Gap of a valence-bond solid of spins 5/2, 2 and 3

An infinite chain repeats the sites A, B, C, D, of spins 5/2, 2, 5/2, 3. H = Σhᵢ has P(7/2) + P(9/2) on AB, P(7/2) + P(9/2) on BC, P(7/2) + P(9/2) + P(11/2) on CD and P(7/2) + P(9/2) + P(11/2) on DA, where P(J) projects two neighbours on total spin J. Bound the bulk gap Δ.

All bounds are rounded outwards (lower ones down, upper ones up). The percentage width comes from the printed bounds, as does the percentage after “at least”, which is rounded down.

The ground state Ω has n = 2, 2, 3, 3 spin-½ singlets on AB, BC, CD, DA, which caps J at 5/2, 5/2, 5/2, 5/2, and is unique by the AKLT argument. With x = Sᵢ·Sᵢ₊₁:
AB, BC: J = 1/2, 3/2, 5/2, 7/2, 9/2 has x = −7, −11/2, −3, 1/2, 5, so h = −(x + 7)(2x + 11)(x + 3)(6x − 35)/10080
CD, DA: J = 1/2, 3/2, 5/2, 7/2, 9/2, 11/2 has x = −10, −17/2, −6, −5/2, 2, 15/2, so h = (x + 10)(2x + 17)(x + 6)(8x² − 86x + 215)/151200

Upper bounds. The single mode ΣuᵢSᵢᶻΩ is orthogonal to Ω. Sᵢᶻ raises a bond's total spin J by at most 1, so the bond costs K|uᵢ − uᵢ₊₁|², with K the product of the top J's probability, the mean squared matrix element and the first penalty. Correlations are ⟨SᵢᶻSⱼᶻ⟩ = (Sᵢ+1)(Sⱼ+1)/3 times −n/(n+2) for each bond between.
bond | J: probability | squared element | K | −n/(n+2)
AB | 1/2: 3/10, 3/2: 21/50, 5/2: 7/25 | 5/2 → 7/2: 6/7 | 6/25 | −1/2
BC | 1/2: 3/10, 3/2: 21/50, 5/2: 7/25 | 5/2 → 7/2: 6/7 | 6/25 | −1/2
CD | 1/2: 1/3, 3/2: 32/75, 5/2: 6/25 | 5/2 → 7/2: 10/7 | 12/35 | −3/5
DA | 1/2: 1/3, 3/2: 32/75, 5/2: 6/25 | 5/2 → 7/2: 10/7 | 12/35 | −3/5
For uᵢ = (−1)ⁱ a cell has energy 816/175 and squared norm 672/13, so Δ ≤ 221/2450. Optimizing a plane wave that alters Ω's matrix-product tensors on 1, 2 sites (35, 183 parameters, 0.08 s) gives Δ ≤ 0.0902, 0.0632 at a phase per cell of 0. On 1 site, waves with Sᶻ = 0, 1, 2 give 0.0902, 0.0902, 0.277.

On three sites the penalized spins of the two bonds overlap by 6j symbols. The lowest sectors of h₁ + h₂ with several states in which both bonds can be penalized:
sites | total spin | bond spins | overlaps | least nonzero level
ABC | 2 | 7/2,9/2 × 7/2,9/2 | [[17/45,2√5/63], [2√5/63,1/126]] | (490E² − 791E + 300)(490E² − 1169E + 678) = 0, E = 0.6091
ABC | 3 | 7/2,9/2 × 7/2,9/2 | [[38/63,4√11/63], [4√11/63,5/126]] | (98E² − 133E + 33)(98E² − 259E + 159) = 0, E = (19 − √97)/28
ABC | 4 | 7/2,9/2 × 7/2,9/2 | [[2/3,4√5/21], [4√5/21,5/42]] | (98E² − 119E + 11)(98E² − 273E + 165) = 0, E = (17 − √201)/28
BCD | 5/2 | 7/2,9/2 × 7/2,9/2 | [[38/63,4√11/63], [4√11/63,5/126]] | (98E² − 133E + 33)(98E² − 259E + 159) = 0, E = (19 − √97)/28
BCD | 7/2 | 7/2,9/2 × 7/2,9/2,11/2 | [[4√11/21,47√22/462,√(8/693)], [2√22/21,10√11/231,√77/462]] | (E − 1)(57624E⁴ − 230496E³ + 296254E² − 131516E + 9075) = 0, E = 0.08382
BCD | 9/2 | 7/2,9/2 × 7/2,9/2,11/2 | [[2√5/21,8√385/231,√5005/231], [4√13/21,5√1001/462,2√77/231]] | (E − 1)(E − 2)(588E² − 1176E + 473) = 0, E = (42 − √345)/42
CDA | 2 | 7/2,9/2 × 7/2,9/2 | [[38/63,4√11/63], [4√11/63,5/126]] | (98E² − 133E + 33)(98E² − 259E + 159) = 0, E = (19 − √97)/28
CDA | 3 | 7/2,9/2,11/2 × 7/2,9/2,11/2 | [[37/63,2√5/9,√6/21], [2√5/9,239/1386,√30/231], [√6/21,√30/231,1/462]] | (4116E³ − 9212E² + 5425E − 330)(4116E³ − 15484E² + 17969E − 6600) = 0, E = 0.06857
CDA | 4 | 7/2,9/2,11/2 × 7/2,9/2,11/2 | [[1/21,46√11/231,√6006/231], [46√11/231,191/462,√546/231], [√6006/231,√546/231,1/66]] | (E − 2)(588E² − 868E + 275)(588E² − 1484E + 891) = 0, E = (31 − 2√34)/42
DAB has the same least levels as BCD.
Over all sectors, listed or not, the nonzero levels are at least 0.1008 on ABC; 0.0838 on BCD and DAB; 0.0685 on CDA. As H² ≥ Σ(hᵢ + hᵢ₊₁)² − Σhᵢ², and h² is at most its largest weight times h, H² ≥ γH holds with γ, set by CD, equal to 0.0838 + 0.0685 − 1, which is not positive.

Lower bounds. Let εₘ be the least nonzero level of m consecutive terms with open ends. Terms more than 1 apart commute, so their products are ≥ 0, and ‖h‖ ≤ 1. Squaring the block and adding its translates, as Knabe did, then gives Δ ≥ (mεₘ − 1)/(m − 1), which no length below makes positive. More flexibly, a semidefinite program makes Σᵢⱼhᵢhⱼ/(m − |i − j|) − γΣhᵢ/m + Y⊗1 − 1⊗Y ≥ 0 on the block, where Y acts on the excited states of m − 1 terms, within each total spin. Over all translates Y cancels and only distant products are missing, so H² ≥ γH and Δ ≥ γ.
m | largest matrix | εₘ ≥ | its total spin and sites | unknowns in Y | γ | seconds
2 | 6 | 0.0685 | 3, CDA | 10 | fails (≈ −0.83) | 0.08
3 | 23 | 0.0680 | 1, BCDA | 216 | fails (≈ −0.079) | 0.6
4 | 125 | 0.0676 | 3, BCDAB | 4978 | 0.0439 | 29

What mattered at m = 4. Each version of that inequality is limited by a worst block state (uncertified), whose products at distance 0, 1, … add up to about the best γ, in units of its energy. With Y = 0 it has 17, 33, 33, 17% of its energy on successive terms (averaged over degenerate states), whereas Y forces equal shares, on average over where the block starts.
version | % of its energy in the leading parts of h | products by distance | γ
Y = 0 | CD(7/2): 27, DA(7/2): 27, AB(7/2): 15, BC(7/2): 15, the rest: 16 | 1.000, −1.344, 0.175, 0.005 | none
no products beyond distance 1 | CD(7/2): 19, DA(7/2): 19, AB(7/2): 19, BC(7/2): 19, the rest: 24 | 1.000, −1.301 | none
full | CD(7/2): 25, DA(7/2): 25, AB(7/2): 18, BC(7/2): 18, the rest: 14 | 1.0000, −1.1376, 0.1756, 0.0060 | 0.0439

So 0.0439 ≤ Δ ≤ 0.0632, a width of 31% of the upper bound. The bound from the best explicit u above is too high by at least 42%.